A particle in a polyomino of 15 squares with two partitions

· · A · ·
B C D E F
G H I J K
L M N O ·

A to O are unit squares. Walls of zero thickness stand between L and M and between N and O. Bound the lowest eigenvalue λ of the continuum −∇² in the lettered region, with ψ = 0 on its walls. How is the kinetic energy shared between the directions?

Bounds, including the ranges in percent, are rounded outwards (lower ones down, upper ones up). Gaps and those ranges come from the printed bounds.

Enlarging the region lowers λ, so the enclosing 5×4 box gives λ ≥ π²(1/25 + 1/16) ≥ 1.011. Rounding it into a disc of the same area 15 also lowers it (Faber–Krahn), so λ ≥ 2.4048²π/15 ≥ 1.211. Along a wall-to-wall chord of length ℓ, the kinetic energy is at least π²/ℓ² per unit probability. Summed over the axis-parallel chords through a point, 1/ℓ² is 1/25 + 1/16 = 41/400 in D and I; 1/25 + 1/9 = 34/225 in B, C, E, G, H and J; 1/25 + 1/4 = 29/100 in F and K; 1/16 + 1/4 = 5/16 in N; 1/9 + 1/4 = 13/36 in M; 1/16 + 1 = 17/16 in A; and no less in L and O. So λ ≥ 41π²/400 ≥ 1.011.

The inscribed 5×2 rectangle BCDEFGHIJK gives λ ≤ 29π²/100 ≤ 2.863. A better trial state mixes the normalized ground states of three rectangles, each extended by zero: u₁ on BCDEFGHIJK (5×2, level 2.863), u₂ on CDHIMN (2×3, level 3.565) and u₃ on ADIN (1×4, level 10.49). Where they overlap, (∫uᵢuⱼ, ∫∇uᵢ·∇uⱼ) is (0.597, 0.892) for u₁u₂; (0.478, 0.485) for u₁u₃; (0.534, 1.65) for u₂u₃. These are rounded to the safe side, and ψ = 10u₁ + 5u₂ + u₃ has ∫ψ² ≥ 200.6 and ∫|∇ψ|² ≤ 501.315, so λ ≤ 2.500.

Hersch's method gives each shared edge its own number p, and adds p∫ψ² over that edge to the energy on one side and −p∫ψ² on the other, which changes nothing in total. Each square then separates into intervals with these Robin coefficients at their ends (∞ at walls), and λ is at least the lowest square's level. The table gives each interval's two coefficients and its ground state, with rounded constants and coordinates measured within the square, and adds up the exact levels, each rounded down.

square | x ends: ground state | y ends: ground state | level ≥
A | (∞, ∞): sin(πx) | (−2.85, ∞): sinh(2.83(1−y)) | 9.869 − 8.011 = 1.858
B | (∞, −0.86): sin(0.639x) | (−0.47, ∞): sin(1.20(1−y)) | 0.408 + 1.431 = 1.839
C | (0.86, −0.41): sin(0.291x + 0.33) | (−0.34, ∞): sin(1.32(1−y)) | 0.084 + 1.738 = 1.822
D | (0.41, 0.61): cos(0.965x − 0.40) | (−0.3, 2.85): sin(0.943(1−y) + 0.32) | 0.931 + 0.889 = 1.820
E | (−0.61, 1.03): sinh(0.428(1−x) + 0.44) | (−0.22, ∞): sin(1.42(1−y)) | −0.183 + 2.007 = 1.824
F | (−1.03, ∞): sinh(0.301(1−x)) | (−0.26, ∞): sin(1.39(1−y)) | −0.091 + 1.918 = 1.827
G | (∞, −1.07): sinh(0.461x) | (2.85, 0.47): sin(1.43y + 0.46) | −0.213 + 2.032 = 1.819
H | (1.07, −0.12): cos(0.786x − 0.94) | (1.12, 0.34): cos(1.10y − 0.80) | 0.617 + 1.202 = 1.819
I | (0.12, 0.51): cos(0.753x − 0.16) | (1.28, 0.3): cos(1.12y − 0.85) | 0.567 + 1.245 = 1.812
J | (−0.51, 1.35): sin(0.344(1−x) + 0.25) | (2.85, 0.22): sin(1.31y + 0.43) | 0.118 + 1.709 = 1.827
K | (−1.35, ∞): sinh(1.06(1−x)) | (∞, 0.26): sin(1.72y) | −1.127 + 2.961 = 1.834
L | (∞, ∞): sin(πx) | (∞, −2.85): sinh(2.83y) | 9.869 − 8.011 = 1.858
M | (∞, −0.13): sin(1.48x) | (∞, −1.12): sinh(0.607y) | 2.200 − 0.369 = 1.831
N | (0.13, ∞): sin(1.65(1−x)) | (∞, −1.28): sinh(0.943y) | 2.720 − 0.889 = 1.831
O | (∞, ∞): sin(πx) | (∞, −2.85): sinh(2.83y) | 9.869 − 8.011 = 1.858

Hence λ ≥ 1.812, set by I. Subdividing tightens this. Each row below uses the optimal p on its grid for the lower bound, and Rayleigh–Ritz with piecewise biquadratic functions for the upper one. Graded parts grow as 1:3:5:… from both ends.

parts per side | numbers p | functions | lower | upper | gap/upper | time
1 | 19 | 39 | 1.821 | 2.074 | 12% | 10 ms
2 equal | 98 | 197 | 1.873 | 2.036 | 8.0% | 30 ms
4 equal | 436 | 873 | 1.928 | 2.017 | 4.4% | 50 ms
8 equal | 1832 | 3665 | 1.962 | 2.008 | 2.3% | 0.2 s
8 graded | 1832 | 3665 | 1.982 | 2.002 | 1.0% | 0.2 s
16 graded | 7504 | 15009 | 1.9938 | 2.0000 | 0.31% | 1.1 s

The certificate's 1.812 closes 76% of the gap between Faber–Krahn's 1.211 and the upper bound 2.0000.

Let T be the ground state's kinetic energy along the x axis. Multiplying that term by t is the same as dividing lengths along the axis by √t, and the new level is at most 2.0000 + (t − 1)T.

t | lower | upper | hence
0.25 | 1.2968 | 1.3034 | T ≤ 0.938
0.64 | 1.7110 | 1.7202 | T ≤ 0.803
0.81 | 1.8502 | 1.8598 | T ≤ 0.789
1.21 | 2.132 | 2.143 | T ≥ 0.628
1.44 | 2.275 | 2.287 | T ≥ 0.625
4 | 3.556 | 3.568 | T ≥ 0.518

With 1.9938 ≤ λ ≤ 2.0000, T is 31% to 40% of λ along x (the best trial state has 35.3%).